Choosing moments to bound the energy of the anion of [12]annulene in the Hubbard model

The neutral parent is C₁₂H₁₂, with the SMILES C1=CC=CC=CC=CC=CC=C1. Its 12 carbons, numbered in that order, have one π orbital each, and the 12 bonds are 1–2–…–12 and 1–12. The Hamiltonian is H = −t Σ hᵢⱼ + U Σ nᵢ↑nᵢ↓, where hᵢⱼ = Σσ (c†ᵢσ cⱼσ + h.c.) hops along a bond. Here t = 1 and U = 4, so energies are in units of t.

E₀ is the lowest energy of this finite lattice model with 13 π electrons. Which of 10 families of constraints raise a lower bound on it most?

Bounds are rounded outwards (lower ones down, upper ones up), and in the table of candidates, shares between 1.5% and 2% are rounded down. Unless stated otherwise, gaps and percentages come from the printed numbers.

The Hückel levels are ±2, ±1.732 (twice), ±1 (twice) and 0 (twice), so 13 free electrons leave an open shell, with three in the two orbitals at 0, at a total of −14.93. With the interaction, the best determinant found gives E₀ ≤ −2.2757, and a Lanczos vector of spin 1/2 over 731,808 determinants gives E₀ ≤ −4.0416. Their difference, 1.7659, serves as the correlation energy.

A ground state chosen with total Sᶻ = ½ makes the matrix ⟨A†B⟩ positive semidefinite for A, B in any list of operators, and has ⟨A†(Σnᵢ − 13)⟩ = ⟨A†(Sᶻ − ½)⟩ = 0, so the least ⟨H⟩ under these conditions is a lower bound. The first list has 1, cᵢσ, nᵢ, nᵢ↑nᵢ↓, cᵢ↑cᵢ↓, the spins Sᵢ and their adjoints. Averaging over the 24 permutations of the atoms that preserve H leaves 63 unknown moments, and the bound is −10.9283. No state has the optimal moments found. They make atom 1 empty, single and double with probabilities p₀ = 0.000, p₁ = 0.917 and p₂ = 0.083, for which Cauchy–Schwarz limits √(⟨h₁₂⟩² + ⟨h₁,₁₂⟩²) to √(8p₁)(√p₀ + √p₂) = 0.78, yet they have √(1.244² + 1.244²) = 1.76.

At atom 1 the equations of motion are
  [c₁↑, H] = −c₂↑ − c₁₂↑ + 4n₁↓c₁↑,
  [n₁↓c₁↑, H] = 4n₁↓c₁↑ − (n₁↓c₂↑ − S⁻₁c₂↓ + c†₂↓c₁↑c₁↓) − (n₁↓c₁₂↑ − S⁻₁c₁₂↓ + c†₁₂↓c₁↑c₁↓).
They suggest some of these 10 candidates, each taken together with adjoints, spin-rotated images and i ↔ j:
- Hubbard operators: nᵢ↓cᵢ↑ on the 12 atoms
- bond hops: c†ᵢσ cⱼσ′ on the 12 bonds
- spin-dressed electrons: Sᶻᵢcⱼ↑ + S⁻ᵢcⱼ↓ on the 12 bonds
- charge-dressed electrons: nᵢcⱼ↑ on the 12 bonds
- pair-dressed holes: c†ⱼ↓cᵢ↑cᵢ↓ on the 12 bonds
- spin twists: Sᵢ×Sⱼ on the 12 bonds
- spin-dressed Hubbard operators: Sᶻᵢ(nⱼ↓ − ½)cⱼ↑ + S⁻ᵢ(nⱼ↑ − ½)cⱼ↓ on the 12 bonds
- distant spin dressings: Sᶻᵢcₖ↑ + S⁻ᵢcₖ↓ on the 12 pairs i, k two bonds apart
- distant pairs: cᵢσ cₖσ′ on the 12 pairs i, k two bonds apart
- three-site operators: the spin-½ parts of c†cc, one factor per atom, on the 12 connected triples

Each round tries every candidate left. The table gives the share of the remaining gap that it closes, and the best is kept. A row ends when its family is kept. We stop after six rounds. Figures for sets whose bounds aren't printed use unrounded values.

candidate | round 1 | round 2 | round 3 | round 4 | round 5 | round 6
Hubbard operators | 79%
bond hops | 76% | 1% | 2% | 0.2% | 3% | 2%
spin-dressed electrons | 0% | 42%
charge-dressed electrons | 43% | 11% | 7% | 11% | 6% | 11%
pair-dressed holes | 42% | 1.5% | 2% | 3% | 2% | 3%
spin twists | 0% | 0% | 1.9% | 0.1% | 0.5% | 0%
spin-dressed Hubbard operators | 0% | 6% | 9% | 23%
distant spin dressings | 0% | 26% | 19%
distant pairs | 0% | 0% | 1.7% | 0% | 0% | <0.1%
three-site operators | 0% | 6% | 18% | 17% | 16%

round | added | moments | largest block | seconds for the kept set | E₀ ≥ | gap/correlation energy
1 | Hubbard operators | 87 | 9 | 0.1 | −5.4832 | 82%
2 | spin-dressed electrons | 162 | 12 | 0.3 | −4.8730 | 47%
3 | distant spin dressings | 281 | 18 | 0.9 | −4.7119 | 38%
4 | spin-dressed Hubbard operators | 426 | 24 | 1.8 | −4.5579 | 29%
5 | three-site operators | 1126 | 42 | 26 | −4.4741 | 24%
6 | charge-dressed electrons | 1395 | 48 | 43 | −4.4246 | 22%

The spin-dressed electrons work together with the Hubbard operators: they raise the bound by under 0.001 in round 1, but by 0.6102 in round 2. Once the Hubbard operators are in, the gain from bond hops falls from 5.210 to 0.017. Leaving one family out of the final set multiplies its gap by 2.5 (Hubbard operators), 1.49 (spin-dressed electrons), 1.24 (distant spin dressings), 1.15 (spin-dressed Hubbard operators), 1.26 (three-site operators) and 1.13 (charge-dressed electrons).

Here are some uncertified moments of the optima found, beside the symmetry-averaged trial state's. Spin correlations are left out where the energy needn't fix them yet.

moment | round 1 | round 2 | round 6 | trial state
⟨n₁↑n₁↓⟩ | 0.148 | 0.156 | 0.163 | 0.169
⟨h₁₂⟩ | 1.049 | 1.029 | 1.022 | 1.011
⟨S₁·S₂⟩ | – | −0.338 | −0.290 | −0.269

With the multipliers checked in interval arithmetic, the families kept give −4.4246 ≤ E₀ ≤ −4.0416. For other values of U, here is the bracket with the first list and Hubbard operators, and the share of it that one more family closes.

U | 1 | 2 | 8 | 16
E₀ ≤ | −11.627 | −8.727 | 2.522 | 12.191
E₀ ≥ | −11.950 | −9.482 | 0.604 | 10.208
bond hops | 0% | 1% | 0% | 0%
spin-dressed electrons | 40% | 44% | 42% | 44%
charge-dressed electrons | 10% | 12% | 15% | 31%
pair-dressed holes | 4% | 2% | 1% | 0.4%
spin twists | 0% | 0% | 0% | 0%
spin-dressed Hubbard operators | 4% | 6% | 10% | 20%
distant spin dressings | 43% | 31% | 25% | 22%
distant pairs | 0% | 0% | 0% | 0%
three-site operators | 6% | 6% | 5% | 2%